Order of two Bloch levels at k = (1, 0, 1/2) in a base-centred orthorhombic lattice with space group Cmcm

A particle in the infinite continuum has H = −∇² + V, with

V = −C₁ + C₂
C₁ = cos x cos y
C₂ = cos x sin y sin z

The coordinates are the phases bᵢ·r of the conventional cell's reciprocal basis, so ∇² = ∂x² + 1.5∂y² + 2∂z², with energies in units of ħ²b₁²/2m. Reciprocal vectors G = (h, j, l) have integer entries with h + j even, and |G|² = h² + 1.5j² + 2l².

At Bloch vector k = (1, 0, 1/2), sector A is odd under (x, y, z) → (−x, y, z) and (x, y, −z + π). Sector B is even under (−x, −y, −z) and (−x, y, z). Bound their lowest levels, E_A and E_B, and Δ = E_B − E_A.

Bounds are rounded outwards (lower ones down, upper ones up). Percentages and bounds on Δ come from the printed numbers.

Term by term V ≥ −(1×1 + 1×1) = −2, and subdividing the cell proves V ≥ v = −1.42.

Sector A has symmetrized waves of kinetic energy 1.5, 5.5, 6, …, of which 14 are needed.

function | kinetic energy t | mean square
f₁ = sin x cos(z/2) − sin x sin(z/2) | 1.5 | 1/2
f₂ = sin x cos(3z/2) + sin x sin(3z/2) | 5.5 | 1/2
f₃ = sin 2x sin(y + z/2) − sin 2x cos(y − z/2) | 6 | 1/2
f₄ = sin 2x cos(y + z/2) + sin 2x sin(y − z/2) | 6 | 1/2
f₅ = sin x sin(2y + z/2) − sin x cos(2y − z/2) | 7.5 | 1/2
f₆ = sin x cos(2y + z/2) + sin x sin(2y − z/2) | 7.5 | 1/2
f₇ = sin 3x cos(z/2) − sin 3x sin(z/2) | 9.5 | 1/2
f₈ = sin 2x sin(y + 3z/2) + sin 2x cos(y − 3z/2) | 10 | 1/2
f₉ = sin 2x cos(y + 3z/2) − sin 2x sin(y − 3z/2) | 10 | 1/2
f₁₀ = sin x cos(2y + 3z/2) − sin x sin(2y − 3z/2) | 11.5 | 1/2
f₁₁ = sin 3x cos(3z/2) + sin 3x sin(3z/2) | 13.5 | 1/2
f₁₂ = sin 3x sin(2y + z/2) − sin 3x cos(2y − z/2) | 15.5 | 1/2
f₁₃ = sin 3x cos(2y + z/2) + sin 3x sin(2y − z/2) | 15.5 | 1/2
f₁₄ = sin 3x cos(2y + 3z/2) − sin 3x sin(2y − 3z/2) | 19.5 | 1/2

C₁f₁ = −(1/4) f₃ + (1/4) f₄
C₂f₁ = −(1/8) f₃ − (1/8) f₄ + (1/8) f₈ − (1/8) f₉
Vf₁ = 0.125 f₃ − 0.375 f₄ + 0.125 f₈ − 0.125 f₉
C₁f₄ = (1/4) f₁ + (1/4) f₆ + (1/4) f₇ + (1/4) f₁₃
C₂f₄ = −(1/8) f₁ + (1/8) f₂ − (1/8) f₅ − (1/8) f₇ − (1/8) f₁₀ + (1/8) f₁₁ − (1/8) f₁₂ − (1/8) f₁₄
Vf₄ = −0.375 f₁ + 0.125 f₂ − 0.125 f₅ − 0.25 f₆ − 0.375 f₇ − 0.125 f₁₀ + 0.125 f₁₁ − 0.125 f₁₂ − 0.25 f₁₃ − 0.125 f₁₄

So f₁ has energy θ = 1.5, and squared couplings (after normalization) w₃ = 0.125² = 0.015625, w₄ = 0.375² = 0.140625, w₈ = 0.125² = 0.015625 and w₉ = 0.125² = 0.015625. Orthogonal to f₁ and f₄, H ≥ t + v ≥ 5.5 − 1.42 = 4.08. So E = 1.4592 is a lower bound if the Schur complement of H − E on f₁ and f₄ is nonnegative. Each other function lowers that by at most the product of its couplings over t + v − E, which leaves 1/2 × [[a, b], [b, c]], with
a = 0.0408 − 0.015625/3.1208 − 0.03125/7.1208 ≥ 0.0314
c = 4.5408 − 0.015625/2.6208 − 0.078125/4.6208 − 0.140625/6.6208 − 0.015625/8.6208 − 0.015625/10.6208 − 0.078125/12.6208 − 0.015625/16.6208 ≥ 4.48627
b = −0.375
As a > 0 and ac ≥ b², E_A ≥ 1.4592. From above, f₁ + u f₄ has energy (1.5 − 0.75 u + 6 u²)/(1 + u²), and u = 0.083 gives E_A ≤ 1.4690.

Sector B starts at t = 1.5, 2, 2, …, of which 13 are needed.

function | t | mean square
g₁ = cos x cos(z/2) | 1.5 | 1/4
g₂ = cos(y + z/2) | 2 | 1/2
g₃ = cos(y − z/2) | 2 | 1/2
g₄ = cos x cos(3z/2) | 5.5 | 1/4
g₅ = cos 2x cos(y + z/2) | 6 | 1/4
g₆ = cos 2x cos(y − z/2) | 6 | 1/4
g₇ = cos(y + 3z/2) | 6 | 1/2
g₈ = cos(y − 3z/2) | 6 | 1/2
g₉ = cos x cos(2y + z/2) | 7.5 | 1/4
g₁₀ = cos x cos(2y − z/2) | 7.5 | 1/4
g₁₁ = cos 2x cos(y + 3z/2) | 10 | 1/4
g₁₂ = cos 2x cos(y − 3z/2) | 10 | 1/4
g₁₃ = cos x cos(2y + 3z/2) | 11.5 | 1/4

C₁g₁ = (1/4) g₂ + (1/4) g₃ + (1/4) g₅ + (1/4) g₆
C₂g₁ = −(1/8) g₂ + (1/8) g₃ − (1/8) g₅ + (1/8) g₆ − (1/8) g₇ + (1/8) g₈ − (1/8) g₁₁ + (1/8) g₁₂
Vg₁ = −0.375 g₂ − 0.125 g₃ − 0.375 g₅ − 0.125 g₆ − 0.125 g₇ + 0.125 g₈ − 0.125 g₁₁ + 0.125 g₁₂
C₁g₂ = (1/2) g₁ + (1/2) g₉
C₂g₂ = −(1/4) g₁ + (1/4) g₄ + (1/4) g₁₀ − (1/4) g₁₃
Vg₂ = −0.75 g₁ + 0.25 g₄ − 0.5 g₉ + 0.25 g₁₀ − 0.25 g₁₃

Here θ = 1.5, and w₂ = 0.375²×2 = 0.28125, w₃ = 0.125²×2 = 0.03125, w₅ = 0.375² = 0.140625, w₆ = 0.125² = 0.015625, w₇ = 0.125²×2 = 0.03125, w₈ = 0.125²×2 = 0.03125, w₁₁ = 0.125² = 0.015625 and w₁₂ = 0.125² = 0.015625. Keeping g₁ and g₂, with E = 0.53 below 2 − 1.42:
a = 0.97 − 0.03125/0.05 − 0.21875/4.05 − 0.03125/8.05 ≥ 0.287
c = 2.94 − 0.0625/3.55 − 0.3125/5.55 − 0.0625/9.55 ≥ 2.859
b = −0.75
As a > 0 and ac ≥ b², E_B ≥ 0.53. From above, g₁ + u g₂ has energy (1.5 − 1.5 u + 4 u²)/(1 + 2 u²), and u = 0.45 gives E_B ≤ 1.17.

So far −0.939 ≤ Δ ≤ −0.2892, which already puts B lower. Now let P project on a sector's n functions of least kinetic energy, listed above or not. Ritz's upper bound ignores the rest. Schur's lower bound keeps the couplings to them, but lowers V to −1.42 among them. Aronszajn's lowers W = V + 1.42 ≥ 0 to WP(PWP)⁻¹PW, and also bounds the second level, which Temple's inequality needs.

sector | n | Ritz (upper) | Schur | Aronszajn | Temple | (upper − best lower)/splitting | time
A | 1 | 1.500 | 1.445 | 1.447 | 1.427 | 14% | 2 ms
A | 4 | 1.4656 | 1.4607 | 1.4608 | 1.4569 | 1.3% | 2 ms
A | 9 | 1.461631 | 1.461536 | 1.461538 | 1.461347 | 0.025% | 3 ms
A | 21 | 1.461563 | 1.461545 | 1.461545 | 1.461491 | 0.0049% | 4 ms
A | 47 | 1.46154693 | 1.46154692 | 1.46154692 | 1.46154688 | 2.7×10⁻⁶% | 7 ms
B | 1 | 1.50 | 0.30 | 0.48 | no bound | 277% | 2 ms
B | 3 | 1.138 | 1.079 | 1.082 | 0.843 | 15% | 3 ms
B | 8 | 1.105 | 1.089 | 1.090 | 1.000 | 4.1% | 2 ms
B | 21 | 1.092935 | 1.092876 | 1.092877 | 1.091924 | 0.016% | 3 ms
B | 48 | 1.09288147 | 1.09288117 | 1.09288117 | 1.09287257 | 8.1×10⁻⁵% | 7 ms

Hence −0.36866576 ≤ Δ ≤ −0.36866545, and B is lower. Among all the levels at this k (uncertified), E_A is shared by bands 3 and 4 and E_B is shared by bands 1 and 2.

First-order perturbation theory gives Δ = 0, missing the splitting. Second order gives 1.5 − 0.15625/4.5 − 0.03125/8.5 ≈ 1.461601 for A, which is provably too high, by about 0.015% of |Δ|. For B it gives 1.5 − 0.3125/0.5 − 0.21875/4.5 − 0.03125/8.5 ≈ 0.822712, which is provably too low, by about 73% of |Δ|.

Against E_A ≈ 1.46154692, at n = 9 the Ritz value, 1.46163016, is 0.00008324 too high and the Schur bound, 1.46153692, is 0.00001000 too low. The omitted part of the state has mean kinetic energy 14 and mean potential −0.1 (uncertified), where the bound assumes −1.42. Giving every omitted function the least of their kinetic energies, 11.5, makes the Schur bound 1.46150010, which multiplies its error by 4.7. Using the floor −2 instead makes the Schur bound 1.46153188, which multiplies its error by 1.5.